A sum of squares for the XY model in a field on a bow tie

Each site has a spin ½ with Pauli matrices X, Y, Z, and a string is a product of these. Enclose the lowest eigenvalue E₀ of
  (a) H = X₁X₂ + 2X₁X₃ + 2X₂X₃ + 2X₃X₄ + 2X₃X₅ + X₄X₅ − Y₁Y₂ + 3Y₁Y₃ + 3Y₂Y₃ + 3Y₃Y₄ + 3Y₃Y₅ − Y₄Y₅ − 4X₁ − 4X₂ − 2X₃ − 4X₄ − 4X₅
  (b) H = 2X₁X₂ − X₁X₃ − X₂X₃ − X₃X₄ − X₃X₅ + 2X₄X₅ + Y₁Y₂ − Y₁Y₃ − Y₂Y₃ − Y₃Y₄ − Y₃Y₅ + Y₄Y₅ − 4Z₁ − 4Z₂ − 2Z₃ − 4Z₄ − 4Z₅

Bounds are rounded outwards (lower ones down, upper ones up). Unless stated otherwise, percentages come from the rounded numbers as printed.

(a) Giving each term its own lowest eigenvalue, E₀ ≥ −42. The aim is to write the energy as a constant plus squares A†A, whose means cannot be negative. H is unchanged by the site permutations (1 4 2 5) and (1 2). Average the ground state over the group that these generate, and write ≃ between operators that then have equal means. Then H ≃ 2X₁X₂ + 8X₁X₃ − 2Y₁Y₂ + 12Y₁Y₃ − 16X₁ − 2X₃. In A†A, two strings with real coefficients leave a cross term only if they commute, and a relative factor i reverses that. Take
  A₁ = 9 + 6X₂X₃ + Y₃Y₄ + 5Y₃Y₅ − 2X₂ + 2iY₁Z₂ + 3iZ₃Y₄ − iZ₃Y₅ − iY₁Z₂X₃ + 3Z₁Z₃
    A₁†A₁ = 171 + 108X₂X₃ + 18Y₃Y₄ + 90Y₃Y₅ − 36X₂ + 54Z₁Z₃ − 24X₃ + 28Y₁Y₂X₃ + 32X₂Y₃Y₄ − 32X₂Y₃Y₅ − 20Y₁Y₂ + 4Y₄Y₅ − 28X₃Y₄Y₅ + 10Y₁Z₂Z₃Y₄ − 14Y₁Z₂Z₃Y₅ − 12Z₁X₂Z₃ + 12X₁Z₂Z₃ ≃ 171 + 108X₁X₃ + 108Y₁Y₃ − 36X₁ + 54Z₁Z₃ − 24X₃ − 16Y₁Y₂ − 4Y₁Z₂Z₃Y₄
  A₂ = 2Y₂ + Y₃ + 10iZ₃ − iZ₁X₃ − 6iZ₂X₃ − 2iX₁Z₃ − 10iX₂Z₃
    A₂†A₂ = 246 + 124Y₂Y₃ + 44X₂X₃ − 52Z₂Z₃ − 20X₃ − 2Z₁Z₃ + 4X₁X₃ − 40X₁ − 200X₂ + 12Z₁Z₂ + 4Y₁Y₃ + 40X₁X₂ ≃ 246 + 128Y₁Y₃ + 48X₁X₃ − 54Z₁Z₃ − 20X₃ − 240X₁ + 12Z₁Z₂ + 40X₁X₂
  A₃ = 3Z₄ − Z₅ − 3Z₄X₅ + 2X₄Z₅
    A₃² = 23 − 6Z₄Z₅ − 18X₅ − 4X₄ − 12Y₄Y₅ ≃ 23 − 6Z₁Z₂ − 22X₁ − 12Y₁Y₂
Let W = A₁†A₁ + A₂†A₂ + 2A₃², and compare it with the energy term by term:
operator | coefficient in W | in 20H
X₁X₂ | 40 | 40
X₁X₃ | 108 + 48 = 156 | 160
Y₁Y₂ | −16 + 2·(−12) = −40 | −40
Y₁Y₃ | 108 + 128 = 236 | 240
X₁ | −36 − 240 + 2·(−22) = −320 | −320
X₃ | −24 − 20 = −44 | −40
Z₁Z₃ | 54 − 54 = 0 | 0
Y₁Z₂Z₃Y₄ | −4 | 0
Z₁Z₂ | 12 + 2·(−6) = 0 | 0
1 | 171 + 246 + 2·23 = 463 | 0
So 20H ≃ W − 463 + 4X₁X₃ + 4Y₁Y₃ + 4X₃ + 4Y₁Z₂Z₃Y₄. As ⟨W⟩ ≥ 0 and no string's mean exceeds 1 in size, E₀ ≥ (−463 − 4 − 4 − 4 − 4)/20 = −23.95.

For an upper bound, start from the state with X₁ = X₂ = X₄ = X₅ = 1, X₃ = −1. With c = cos θ and s = sin θ, U = exp(iθG/2) has U†PU = cP + i·sPG if P anticommutes with G. Apply U in turn for
  G = Y₃Z₅, c₁ = 12/13, s₁ = 5/13
  G = Y₃Z₄, c₂ = 12/13, s₂ = 5/13
  G = Z₁Y₃, c₃ = 12/13, s₃ = 5/13
  G = Z₂Y₃, c₄ = 15/17, s₄ = 8/17
Only products of the fixed strings have nonzero means in the starting state, so ⟨X₁X₂⟩ = c₃c₄ = 180/221, ⟨X₁X₃⟩ = −c₁c₂c₄ = −2160/2873, ⟨X₂X₃⟩ = −c₁c₂c₃ = −1728/2197, ⟨X₃X₄⟩ = −c₁c₃c₄ = −2160/2873, ⟨X₃X₅⟩ = −c₂c₃c₄ = −2160/2873, ⟨X₄X₅⟩ = c₁c₂ = 144/169, ⟨Y₁Y₂⟩ = s₃s₄ = 40/221, ⟨Y₁Y₃⟩ = −s₃ = −5/13, ⟨Y₂Y₃⟩ = −s₄ = −8/17, ⟨Y₃Y₄⟩ = −s₂ = −5/13, ⟨Y₃Y₅⟩ = −s₁ = −5/13, ⟨Y₄Y₅⟩ = s₁s₂ = 25/169, ⟨X₁⟩ = c₃ = 12/13, ⟨X₂⟩ = c₄ = 15/17, ⟨X₃⟩ = −c₁c₂c₃c₄ = −25920/37349, ⟨X₄⟩ = c₂ = 12/13, ⟨X₅⟩ = c₁ = 12/13. This gives ⟨H⟩ = 180/221 + 2·(−2160/2873) + 2·(−1728/2197) + 2·(−2160/2873) + 2·(−2160/2873) + 144/169 − 40/221 + 3·(−5/13) + 3·(−8/17) + 3·(−5/13) + 3·(−5/13) − 25/169 − 4·(12/13) − 4·(15/17) − 2·(−25920/37349) − 4·(12/13) − 4·(12/13) ≤ −22.8380.

Hence −23.95 ≤ E₀ ≤ −22.8380, a gap of 4.9% of the trial energy's depth below the spectrum's mean (at 0). Numerically (uncertified) E₀ ≈ −23.0603, so the lower bound has 80% of the slack. Of the unrounded lower bound's slack in the ground state, in shares rounded to add up, the squares in turn hold 38%, 5%, 9%, and the leftover terms 48%.

(b) Term by term, E₀ ≥ −32. Average as before. Then H ≃ 4X₁X₂ − 4X₁X₃ + 2Y₁Y₂ − 4Y₁Y₃ − 16Z₁ − 2Z₃. Take
  A₁ = 5 + 2Y₁Y₂ − 3Y₂Y₃ − 7Z₂ − 3iX₁Y₂ + 2iY₂X₃
    A₁†A₁ = 100 + 20Y₁Y₂ − 30Y₂Y₃ − 70Z₂ − 12Y₁Y₃ − 12Z₁ − 12Z₃ + 42X₁X₂ − 28X₂X₃ − 12X₁X₃ ≃ 100 + 20Y₁Y₂ − 42Y₁Y₃ − 82Z₁ − 12Z₃ + 42X₁X₂ − 40X₁X₃
Let W = A₁†A₁:
operator | in W | in 10H
X₁X₂ | 42 | 40
X₁X₃ | −40 | −40
Y₁Y₂ | 20 | 20
Y₁Y₃ | −42 | −40
Z₁ | −82 | −160
Z₃ | −12 | −20
1 | 100 | 0
So 10H ≃ W − 100 − 2X₁X₂ + 2Y₁Y₃ − 78Z₁ − 8Z₃. Thus E₀ ≥ (−100 − 2 − 2 − 78 − 8)/10 = −19.

For an upper bound, take the state with Z₁ = Z₂ = Z₃ = Z₄ = Z₅ = 1. Only products of the fixed strings have nonzero means, so ⟨X₁X₂⟩ = ⟨X₁X₃⟩ = ⟨X₂X₃⟩ = ⟨X₃X₄⟩ = ⟨X₃X₅⟩ = ⟨X₄X₅⟩ = ⟨Y₁Y₂⟩ = ⟨Y₁Y₃⟩ = ⟨Y₂Y₃⟩ = ⟨Y₃Y₄⟩ = ⟨Y₃Y₅⟩ = ⟨Y₄Y₅⟩ = 0. This gives ⟨H⟩ = −4 − 4 − 2 − 4 − 4 = −18.

Hence −19 ≤ E₀ ≤ −18, a gap of 5.6% of the trial energy's depth below the spectrum's mean (at 0). Numerically E₀ ≈ −18.1290, so the lower bound has 87% of the slack.